Quantum bond vibrations in an acyclic C₁₃H₁₅⁺ skeleton

In a Su–Schrieffer–Heeger model without Coulomb terms, 12 π electrons in all, each of spin ½, move on 13 carbon atoms, bonded along 1–2–3–4–5–6–7–8–9–10, 5–13, 7–11–12. The one-electron matrix h has −t on each of the 12 bonds, and each t is the coordinate of its own untruncated oscillator, with the potential (t − 1)²/κ and the quantum ω. In units of an unstrained bond's hopping, κ = 0.5 and ω = 0.2. Enclose the ground energy E, counted from the free oscillators' zero-point energy.

Bounds are rounded outwards (lower ones down, upper ones up), and both terms of a bond's energy are rounded so as to lower it. The tables' gaps come from the printed numbers.

At t = 1, det(x + h) = x(x² − 2)(x³ + x² − 2x − 1)(x³ − x² − 2x + 1)(x⁴ − 5x² + 2). The occupied Hückel levels are −2.136, −1.802, −1.414, −1.247, −0.662, −0.445, which give −15.412. A Lewis structure that doubles 1–2, 3–4, 5–13, 7–8, 9–10, 11–12, at t = 1.5, gives E ≤ −6·2.5 = −15.

At any geometry the electrons' energy is at least −tr|X| − μ, with X = h − μ, and tr|X| ≤ tr(A + XA⁻¹X)/2 for every matrix A > 0. That is quadratic in the t's, so H lies above a set of softened harmonic oscillators. For μ = 0 and a diagonal A, each atom adds −A/2. A bond gains −ct², with c the mean of 1/A on its two atoms, and its ground energy is −c/(1 − κc) + (ω/2)(√(1 − κc) − 1).
A = 1.9, as in McClelland's bound, gives E ≥ −13·0.95 − 12(0.7143 + 0.0142) = −21.092. Better, take A = 1.4 on the four atoms with one bond, 1.9 on the seven atoms with two bonds and 2.3 on the two atoms with three bonds:
three bonds of type 1–2: c = 165/266, 1 − κc = 367/532, energy −0.8992 − 0.017
one bond of type 1–3: c = 185/322, 1 − κc = 459/644, energy −0.8062 − 0.0156
three bonds of type 2–2: c = 10/19, 1 − κc = 14/19, energy −0.7143 − 0.0142
five bonds of type 2–3: c = 210/437, 1 − κc = 332/437, energy −0.6326 − 0.0129
So E ≥ −(4·1.4 + 7·1.9 + 2·2.3)/2 − 3·0.9162 − 1·0.8218 − 3·0.7285 − 5·0.6455 = −20.7334.

From above, relaxing the bonds to t = 1 + κp, with p the bond order, moves the levels to −2.74, −2.36, −1.88, −1.70, −1.00, −0.72, at an elastic cost of 2.715. From the unrounded levels, that determinant gives E ≤ −18.092, and mixing in states with one phonon and one electron–hole pair gives E ≤ −18.148 (30 ms). The unrounded levels' HOMO–LUMO gap goes from 0.445 to 0.716. The tables give upper minus lower bound relative to the upper bound's gain over Hückel, here 2.736. The choice A = |X|, with μ at the Fermi level, makes the inequality exact at one geometry. At the relaxed one its diagonal is 1.33, 1.82, 1.71, 1.66, 2.12, 1.53, 2.04, 1.56, 1.84, 1.26, 1.79, 1.36, 1.15. The first two rows are worked above, and each later bound is a separate certificate with a full matrix A.
A | E ≥ | gap
a number | −21.092 | 108%
by number of bonds | −20.7334 | 94%
|X| with every t ≈ 1.32 | −18.770 | 23%
|X| at the relaxed geometry | −18.418 | 9.9%
optimized (30 ms) | −18.400 | 9.2%

At the relaxed geometry the comparison potential touches the true one and is convex, so for classical nuclei that geometry is the global minimum (to 10⁻⁶ in energy). The optimized A leaves frequencies of 0.61, 0.62, 0.66, 0.68, 0.73, 0.74, 0.78, 0.81, 0.85, 0.85, 0.87, 0.88 times ω. Against the determinant it loses 0.308, 4.8% of that in the potential's minimum and 95.2% in zero-point energy, while the phonon admixture gains 0.056. Uncertified:
bonds | Hückel p | relaxed t | mean t in the lower bound
1–2 | 0.88 | 1.46 | 1.44
2–3 | 0.48 | 1.20 | 1.21
3–4 | 0.81 | 1.43 | 1.41
4–5 | 0.43 | 1.19 | 1.19
5–6 | 0.51 | 1.24 | 1.24
5–13 | 0.73 | 1.39 | 1.37
6–7 | 0.61 | 1.31 | 1.31
7–8 | 0.59 | 1.30 | 1.30
7–11 | 0.41 | 1.18 | 1.18
8–9 | 0.56 | 1.26 | 1.26
9–10 | 0.80 | 1.42 | 1.41
11–12 | 0.91 | 1.47 | 1.46

one change | range of relaxed t | E ≥, relaxed A | E ≥, optimized A | E ≤ | gap
ω = 0.03 | as above | −18.142 | −18.142 | −18.101 | 1.5%
ω = 0.3 | as above | −18.581 | −18.543 | −18.172 | 13%
ω = 0.5 | as above | −18.906 | −18.816 | −18.214 | 21%
ω = 1 | as above | −19.718 | −19.444 | −18.297 | 40%
κ = 0.1 | 1.04 to 1.09 | −16.019 | −16.018 | −15.956 | 11%
κ = 0.2 | 1.08 to 1.18 | −16.622 | −16.617 | −16.502 | 11%
κ = 0.3 | 1.11 to 1.28 | −17.222 | −17.214 | −17.049 | 10%
κ = 1.2 | 1.36 to 2.14 | unstable | −22.538 | −22.047 | 7.4%
κ = 1.5 | 1.41 to 2.44 | unstable | −24.322 | −23.740 | 7.0%